Weighted clusters for the transverse-field Ising ferromagnet on the star lattice, J = (−1, −1), h = 3

Spins 1/2 with Pauli matrices X, Y, Z sit on the infinite star lattice (3.12²). Its 2D cell has six sites (A1 to A6), and A6(0,−1) is A6 shifted by (0,−1) cells. Each cell's nine bonds form two symmetry classes:
class 1, J₁ = −1: A1–A2, A1–A3, A2–A3, A4–A5, A4–A6, A5–A6 (making triangles)
class 2, J₂ = −1: A1–A6(0,−1), A2–A4, A3–A5(−1,0) (making dimers)
H = Σ J ZᵢZⱼ − h Σ Xᵢ counts each bond once, with h = 3. Bound the ground-state energy per site, e.

Bounds are rounded outwards (lower ones down, upper ones up), and a tiny safety margin can shift even round values. Gaps and percentages come from the printed numbers.

Let z₁, z₂ be the means of ⟨ZZ⟩ over each class and x that of ⟨X⟩ over the sites. Then e = −z₁ − 0.5 z₂ − 3x. A site's X term anticommutes with its half of its bonds, of norm 1.5. Their squares add, so e ≥ −√(3² + 1.5²) ≥ −3.3542.

Any state bounds e from above. These repeat a unit along the given cell vectors, perhaps with commuting or disjoint gates on top, so that interval arithmetic can evaluate them on the infinite lattice.
optimized unit | repeated by | e ≤
six unentangled spins | (1,0) (0,1) | −3 + 10⁻⁶
six spins with 9 commuting gates exp(−iθSᶻSᶻ), one a bond, in local axes | (1,0) (0,1) | −3.1340
one 12-site cluster | (1,0) (1,−2) | −3.1195
one 12-site cluster joined by three 4-site gates | (1,0) (1,−2) | −3.1411

For Anderson's cluster bound, spread one cell's total couplings, −6 for z₁, −3 for z₂ and −18 for x, over the matching terms in a cluster, to make an operator W. Averaged over its symmetry copies, ⟨W⟩ = 6e in the ground state, so e ≥ λ/6 for its lowest eigenvalue λ. The weights can be tuned, and other terms added with weights that cancel over equivalent places, since neither changes that average. These are six of 39 clusters tried with tuned weights, each the best trade-off of bound and simplicity in its size range, except V, picked as a weaker contrast:
I, A1 with two of its three neighbours and two further sites: A1, A2, A3, A4, A5(−1,0)
II, a class-1 triangle with its three neighbours: A1, A2, A3, A4, A5(−1,0), A6(0,−1)
III, A1 with its three neighbours and four further sites: A1, A6(0,−1), A2, A3, A4(0,−1), A5(0,−1), A4, A5(−1,0)
IV, a class-2 bond with its four neighbours and four further sites: A1, A6(0,−1), A2, A3, A4(0,−1), A5(0,−1), A4, A2(0,−1), A5(−1,0), A3(1,−1)
V, a class-1 bond with its three neighbours and six further sites: A1, A2, A3, A4, A6(0,−1), A6, A4(0,−1), A1(0,1), A2(0,−1), A3(0,1), A3(0,−1)
VI, a class-1 triangle with its three neighbours and six further sites: A1, A2, A3, A4, A5(−1,0), A6(0,−1), A5, A6, A4(−1,0), A4(0,−1), A5(0,−1), A6(−1,0)

The table has certified lower bounds on e, with the number of free weights in brackets. The gap is from a row's best bound to the best trial state's energy, relative to that energy's magnitude, 3.1411.
cluster | sites | bonds by class | equal weights | tuned weights | added pair terms | added three-site terms | gap | seconds
I | 5 | 3+2 | −3.2324 | −3.1613 (3) | −3.1521 (8) | −3.1519 (19) | 0.34% | 0.1
II | 6 | 3+3 | −3.2640 | −3.1519 (1) | none free | none free | 0.34% | 0.2
III | 8 | 6+3 | −3.1958 | −3.1468 (8) | −3.1449 (28) | −3.1449 (112) | 0.12% | 2
IV | 10 | 6+5 | −3.2227 | −3.1452 (4) | −3.1434 (17) | −3.1434 (63) | 0.073% | 2
V | 11 | 7+4 | −3.2064 | −3.1572 (9) | −3.1442 (41) | not run | 0.099% | 7
VI | 12 | 12+3 | −3.1851 | −3.1435 (4) | −3.1432 (11) | not run | 0.067% | 6
On VI, tuned weights close 95% of the gap from −3.1851 and added pair terms 0.68%.

Number the sites of II from 1 to 6. Each row's terms share its weight evenly.
for | terms | equal weight | mean in a ground state of that W | tuned weight
z₁ | 1–2, 1–3, 2–3 | −6 | 0.474 | −6
z₂ | 1–6, 2–4, 3–5 | −3 | 0.194 | −3
x | 1, 2, 3 | −9 | 0.815 | −17.3
x | 4, 5, 6 | −9 | 0.980 | −0.7
Equal weights let x be 0.815 on site 1 but 0.980 on the equivalent site 4. Tuning gives these two terms the weights −5.8 and −0.23, and both means become 0.934 in a mixture of the tuned W's lowest states. With these rounded weights, interval Cholesky factorization proves W ≥ −18.9116, so e ≥ −3.1520. The table's −3.1519 comes from a separate certificate, with the weights tuned to seven decimals.

The best lower bound is the table's entry for VI with added pair terms, whose certificate isn't printed. So −3.1432 ≤ e ≤ −3.1411. Quantum Monte Carlo on 864 sites at temperature 1/10 gives an uncertified −3.1418 ± 0.0007.

Retuning cluster IV, without added terms, at other values of h gives these bounds, beside its uncertified means:
h | e ≥ | z₁ | z₂ | x
0 | −1.5001 | 1.00 | 1.00 | 0.00
1 | −1.6699 | 0.88 | 0.88 | 0.35
2 | −2.2502 | 0.43 | 0.39 | 0.81
4 | −4.1039 | 0.15 | 0.13 | 0.97
5 | −5.0811 | 0.12 | 0.10 | 0.98
7 | −7.0565 | 0.08 | 0.07 | 0.99
Used as a trial state at another h, the original ground state has energy e + (−x)(h − 3), which can't be below that row's bound. Since e ≤ −3.1411, h = 4 gives x ≤ (−4.1039 + 3.1411)/(−1) ≤ 0.963 and h = 2 gives x ≥ (−2.2502 + 3.1411)/1 ≥ 0.890.